Lower bounds from smaller clusters, for t π⁺ μ⁻ μ⁻

Four point charges move in continuous three-dimensional space, with H = Σ pᵢ²/2mᵢ + Σᵢ<ⱼ qᵢqⱼ/rᵢⱼ and ħ = 1. Particles 1 to 4 are t, π⁺, μ⁻, μ⁻, with charges +1, +1, −1, −1 and masses 26.58, 1.321, 1, 1 in muon masses, so that energies are in muonic hartree. Only Coulomb forces act, and nothing decays. E is the bottom of the spectrum, at zero total momentum, with identical particles symmetric in space. Labels such as 13 name groups of particles. Bound E by splitting H.

Bounds are rounded outwards (lower ones down, upper ones up). Gaps, and percentages of them, come from the printed numbers.

If H is split into pieces, E is at least the sum of their ground energies. An attraction −g/r with kinetic energy νk²/2, where the momentum k is conjugate to the separation, has the ground energy −g²/(2ν). An isolated pair has ν = 1/mᵢ + 1/mⱼ:
attracting pairs | g | ν | energy alone
13, 14 | 1 | 1/26.58 + 1 | −0.4819
23, 24 | 1 | 1/1.321 + 1 | −0.2846

Drop the repulsions (12, 34) and divide each particle's kinetic energy equally among its attractions. Rounded down, the pairs get ν₁₃ = ν₁₄ = 0.5188; ν₂₃ = ν₂₄ = 0.8785, so E ≥ −½[2 × 1/0.5188 + 2 × 1/0.8785] ≥ −3.0659. Better, particle 1 gives 0.5 to 13 and 0.5 to 14; 2 gives 0.5 to 23 and 0.5 to 24; 3 gives 0.68 to 13 and 0.32 to 23; 4 gives 0.68 to 14 and 0.32 to 24. Then ν₁₃ = ν₁₄ = 0.6988; ν₂₃ = ν₂₄ = 0.6985, and E ≥ −½[2 × 1/0.6988 + 2 × 1/0.6985] ≥ −2.8627.

At zero total momentum p₁ can be eliminated, and any combination Σcₙpₙ with cⱼ − cᵢ = 1 (and c₁ = 0) is conjugate to the separation of i and j. A semidefinite program picks
k₁₃ = 0.265p₂ + p₃ + 0.084p₄, ν₁₃ = 0.817
k₁₄ = 0.265p₂ + 0.084p₃ + p₄, ν₁₄ = 0.817
k₂₃ = −0.565p₂ + 0.435p₃ − 0.107p₄, ν₂₃ = 1.063
k₂₄ = −0.565p₂ − 0.107p₃ + 0.435p₄, ν₂₄ = 1.063
To three decimals, Σνk² is 0.793p₂² + 1.036p₃² + 1.036p₄² + 0.075p₂·p₃ + 0.075p₂·p₄ + 0.077p₃·p₄, and twice the kinetic energy is 0.795p₂² + 1.038p₃² + 1.038p₄² + 0.075p₂·p₃ + 0.075p₂·p₄ + 0.075p₃·p₄. Unrounded, the latter minus the former is positive semidefinite. So E ≥ −½[2 × 1/0.817 + 2 × 1/1.063] ≥ −2.1648.

A triple can also keep part of a repulsion. Each takes a positive part of the kinetic form, which fixes its three ν (rounded here, with their shares of the isolated values; the rest of each is spent in triples that lack that pair). Its energy is at least inf (hφ)/φ for its Hamiltonian h and any φ > 0 (Barta). Here log φ is a polynomial of 255 terms in compactified distances, and Bernstein expansions verify the infimum. With optimized shares:
134: potential −0.6/r₁₃ − 0.6/r₁₄ + 0.64/r₃₄, with ν₁₃ = 0.5233 (50%), ν₁₄ = 0.5233 (50%), ν₃₄ = 0.6774 (34%). Its pair 13 alone would have −0.3440, and the triple is above −0.34974.
234: potential −0.35/r₂₃ − 0.35/r₂₄ + 0.36/r₃₄, with ν₂₃ = 0.5391 (31%), ν₂₄ = 0.5391 (31%), ν₃₄ = 0.0256 (1.3%). Its pair 23 alone would have −0.1136, and the triple is above −0.12769.
123 (and likewise 124): potential −0.4/r₁₃ − 0.65/r₂₃ + 0.5/r₁₂, with ν₁₃ = 0.4869 (47%), ν₂₃ = 0.9573 (54%), ν₁₂ = 0.1125 (14%). Its pair 23 alone would have −0.2207, and the triple is above −0.22609.
So E ≥ −0.34974 − 0.12769 − 2 × 0.22609 ≥ −0.9297.

Alternatively, keep all six forces. At each distance R of its nuclei, a hydrogen molecule's electrons lie above the clamped curve W(R), which includes 1/R and is bounded below separately. Let −ε(s) be the resulting lower bound on the nuclear motion sk²/2 + W, so that ε(0) = 1.1746. Let 3 and 4 play the molecule's electrons, with an inverse mass of at least a = 1, and keep only the relative motion of 1 and 2, whose inverse masses, rounded down, add up to ν = 0.79462. Scaling gives s = ν/a ≥ 0.79, and E ≥ −ε/a = −1.0118/1 ≥ −1.0118. Better, give a share θ of the whole potential to this molecule, with a = 0.9992, and the rest to a second, of opposite charges, in which 1 and 2 play the electrons, with inverse mass b = 0.03762. What is left lets the nuclei vibrate with s = (0.79462 − 2b)/a ≥ 0.71 and (2 − 2a)/b ≥ 0.042. So E ≥ −1.0118θ²/a − 1.1168(1 − θ)²/b, whose maximum, near θ = 0.967, is at least −0.9793. The value ε = 1.0118 isn't set by the well, but is all that is proved about W beyond R = 170.

From above, 200 correlated Gaussians give E ≤ −0.8057, in ball arithmetic. Relative to that energy:
pieces | E ≥ | gap | seconds
pairs, equal shares | −3.0659 | 281% | –
pairs, tuned shares | −2.8627 | 255% | –
pairs, mixed momenta | −2.1648 | 169% | 0.02
triples | −0.9297 | 15% | 60
one hydrogen molecule | −1.0118 | 26% | –
two hydrogen molecules | −0.9793 | 22% | –
Thus −0.9297 ≤ E ≤ −0.8057, from the row for triples. Triples close 91% of the gap that pairs leave.

The rest is uncertified. The triples' own trial energies add up to −0.9232, so up to about 5.2% of their gap comes from bounding them, and the rest from the splitting. With the repulsions dropped, the best triples would give about −2.08. In the Gaussian state the repulsion is 0.368 (12) and 0.371 (34), or 54% of the pairs' gap of 1.3591. Each triple's mean in that state exceeds its bound. The last column is the loss, relative to |E|, of the best splitting without that triple and its copies.
triple | mean | excess, over all copies | loss without it
134 | −0.31350 | 0.03624 | 24%
234 | −0.09110 | 0.03659 | 14%
123 (×2) | −0.20055 | 0.05108 | 67%

The relaxations' optimal ⟨1/r⟩, beside the Gaussian state's:
pairs | coupling | pairs' optimum | triples' optimum | Gaussians
12 | +1 | dropped | 0.34 | 0.368
13, 14 | −1 | 1.22 | 0.73 | 0.710
23, 24 | −1 | 0.941 | 0.51 | 0.466
34 | +1 | dropped | 0.28 | 0.371